Order of two Bloch levels at Γ in a body-centred orthorhombic lattice with space group I2₁2₁2₁

A particle in the infinite continuum has H = −∇² + V, with

V = 0.4 C₁ + 0.4 C₂ + 0.5 C₃
C₁ = sin x cos y
C₂ = sin y cos z
C₃ = cos x sin z

The coordinates are the phases bᵢ·r of the conventional cell's reciprocal basis, so ∇² = ∂x² + 0.75∂y² + 1.25∂z², with energies in units of ħ²b₁²/2m. Reciprocal vectors G = (h, j, l) have integer entries with h + j + l even, and |G|² = h² + 0.75j² + 1.25l².

At Bloch vector k = (0, 0, 0), sector A is even under (x, y, z) → (−x, −y + π, z), and odd under (−x + π, y, −z). Sector B is odd under (−x, −y + π, z) and (−x + π, y, −z). Bound their lowest levels, E_A and E_B, and Δ = E_B − E_A.

Bounds are rounded outwards (lower ones down, upper ones up). Percentages, and bounds on Δ for this V, come from the printed numbers.

Term by term V ≥ −(0.4×1 + 0.4×1 + 0.5×1) = −1.3, and subdividing the cell proves V ≥ v = −0.661.

Sector A has symmetrized waves of kinetic energy 1.75, 2, 2.25, …, of which ten are needed.

function | kinetic energy t | mean square
f₁ = cos x sin y | 1.75 | 1/4
f₂ = sin y sin z | 2 | 1/4
f₃ = cos x cos z | 2.25 | 1/4
f₄ = sin 2z | 5 | 1/2
f₅ = cos x cos 2y cos z | 5.25 | 1/8
f₆ = sin x sin 2y sin z | 5.25 | 1/8
f₇ = cos 2x sin y sin z | 6 | 1/8
f₈ = cos x sin y cos 2z | 6.75 | 1/8
f₉ = sin 2x sin 2y | 7 | 1/4
f₁₀ = cos 2y sin 2z | 8 | 1/4

C₁f₁ = (1/4) f₉
C₂f₁ = (1/2) f₃ − (1/2) f₅
C₃f₁ = (1/2) f₂ + (1/2) f₇
Vf₁ = 0.25 f₂ + 0.2 f₃ − 0.2 f₅ + 0.25 f₇ + 0.1 f₉
C₁f₂ = (1/2) f₆
C₂f₂ = (1/4) f₄ − (1/4) f₁₀
C₃f₂ = (1/2) f₁ − (1/2) f₈
Vf₂ = 0.25 f₁ + 0.1 f₄ + 0.2 f₆ − 0.25 f₈ − 0.1 f₁₀

So f₁ has energy θ = 1.75, and squared couplings (after normalization) w₂ = 0.25² = 0.0625, w₃ = 0.2² = 0.04, w₅ = 0.2²/2 = 0.02, w₇ = 0.25²/2 = 0.03125 and w₉ = 0.1² = 0.01. Orthogonal to f₁ and f₂, H ≥ t + v ≥ 2.25 − 0.661 = 1.589. So E = 1.405 is a lower bound if the Schur complement of H − E on f₁ and f₂ is nonnegative. Each other function lowers that by at most the product of its couplings over t + v − E, which leaves 1/4 × [[a, b], [b, c]], with
a = 0.345 − 0.04/0.184 − 0.02/3.184 − 0.03125/3.934 − 0.01/4.934 ≥ 0.1113
c = 0.595 − 0.02/2.934 − 0.02/3.184 − 0.03125/4.684 − 0.01/5.934 ≥ 0.5735
b = 0.25
As a > 0 and ac ≥ b², E_A ≥ 1.405. From above, f₁ + u f₂ has energy (1.75 + 0.5 u + 2 u²)/(1 + u²), and u = −0.62 gives E_A ≤ 1.596.

Sector B starts at t = 1.75, 2, 2.25, …, of which ten are needed.

function | t | mean square
g₁ = cos x cos y | 1.75 | 1/4
g₂ = cos y sin z | 2 | 1/4
g₃ = sin x sin z | 2.25 | 1/4
g₄ = sin 2x | 4 | 1/2
g₅ = sin x cos 2y sin z | 5.25 | 1/8
g₆ = cos x sin 2y cos z | 5.25 | 1/8
g₇ = cos 2x cos y sin z | 6 | 1/8
g₈ = cos x cos y cos 2z | 6.75 | 1/8
g₉ = sin 2x cos 2y | 7 | 1/4
g₁₀ = sin 2y sin 2z | 8 | 1/4

C₁g₁ = (1/4) g₄ + (1/4) g₉
C₂g₁ = (1/2) g₆
C₃g₁ = (1/2) g₂ + (1/2) g₇
Vg₁ = 0.25 g₂ + 0.1 g₄ + 0.2 g₆ + 0.25 g₇ + 0.1 g₉
C₁g₂ = (1/2) g₃ + (1/2) g₅
C₂g₂ = (1/4) g₁₀
C₃g₂ = (1/2) g₁ − (1/2) g₈
Vg₂ = 0.25 g₁ + 0.2 g₃ + 0.2 g₅ − 0.25 g₈ + 0.1 g₁₀

Here θ = 1.75, and w₂ = 0.25² = 0.0625, w₄ = 0.1²×2 = 0.02, w₆ = 0.2²/2 = 0.02, w₇ = 0.25²/2 = 0.03125 and w₉ = 0.1² = 0.01. Keeping g₁ and g₂, with E = 1.454 below 2.25 − 0.661:
a = 0.296 − 0.02/1.885 − 0.02/3.135 − 0.03125/3.885 − 0.01/4.885 ≥ 0.2689
c = 0.546 − 0.04/0.135 − 0.02/3.135 − 0.03125/4.635 − 0.01/5.885 ≥ 0.2348
b = 0.25
As a > 0 and ac ≥ b², E_B ≥ 1.454. From above, g₁ + u g₂ has energy (1.75 + 0.5 u + 2 u²)/(1 + u²), and u = −0.62 gives E_B ≤ 1.596.

So far −0.142 ≤ Δ ≤ 0.191, which leaves the order open. Now let P project on a sector's n functions of least kinetic energy, listed above or not. Ritz's upper bound ignores the rest. Schur's lower bound keeps the couplings to them, but lowers V to −0.661 among them. Aronszajn's lowers W = V + 0.661 ≥ 0 to WP(PWP)⁻¹PW, and also bounds the second level, which Temple's inequality needs.

sector | n | Ritz (upper) | Schur | Aronszajn | Temple | (upper − best lower)/splitting | time
A | 1 | 1.75 | 1.19 | 1.29 | no bound | 2289% | 4 ms
A | 3 | 1.553 | 1.533 | 1.534 | 1.425 | 95% | 4 ms
A | 8 | 1.5392 | 1.5362 | 1.5363 | 1.5121 | 14% | 4 ms
A | 22 | 1.536610 | 1.536596 | 1.536596 | 1.536340 | 0.070% | 5 ms
A | 51 | 1.53659688 | 1.53659686 | 1.53659686 | 1.53659668 | 0.00010% | 8 ms
B | 1 | 1.75 | 1.21 | 1.29 | no bound | 2289% | 4 ms
B | 3 | 1.578 | 1.551 | 1.553 | 1.405 | 124% | 4 ms
B | 8 | 1.5607 | 1.5561 | 1.5563 | 1.5134 | 22% | 4 ms
B | 22 | 1.5567035 | 1.5566961 | 1.5566962 | 1.5565188 | 0.036% | 5 ms
B | 51 | 1.55669655 | 1.55669654 | 1.55669654 | 1.55669640 | 5.0×10⁻⁵% | 9 ms

Hence 0.02009966 ≤ Δ ≤ 0.02009969, and A is lower. Among all the levels at this k (uncertified), E_A is band 2 and E_B is band 3.

First-order perturbation theory gives Δ = 0, missing the splitting. Second order gives 1.75 − 0.0625/0.25 − 0.04/0.5 − 0.02/3.5 − 0.03125/4.25 − 0.01/5.25 ≈ 1.405 for A, which is provably too low, by about 655% of |Δ|. For B it gives 1.75 − 0.0625/0.25 − 0.02/2.25 − 0.02/3.5 − 0.03125/4.25 − 0.01/5.25 ≈ 1.476, which is provably too low, by about 401% of |Δ|.

With λV in place of V, the two unrounded second-order sums predict Δ ≈ 0.07111 λ².

λ | predicted | certified Δ
−1 | 0.0711 | [0.0200, 0.0201]
0.25 | 0.00444 | [0.00379, 0.00380]
0.5 | 0.0178 | [0.0107, 0.0108]
1 | 0.0711 | [0.0200, 0.0201]
2 | 0.284 | [0.0234, 0.0235]
4 | 1.14 | [0.0133, 0.0134]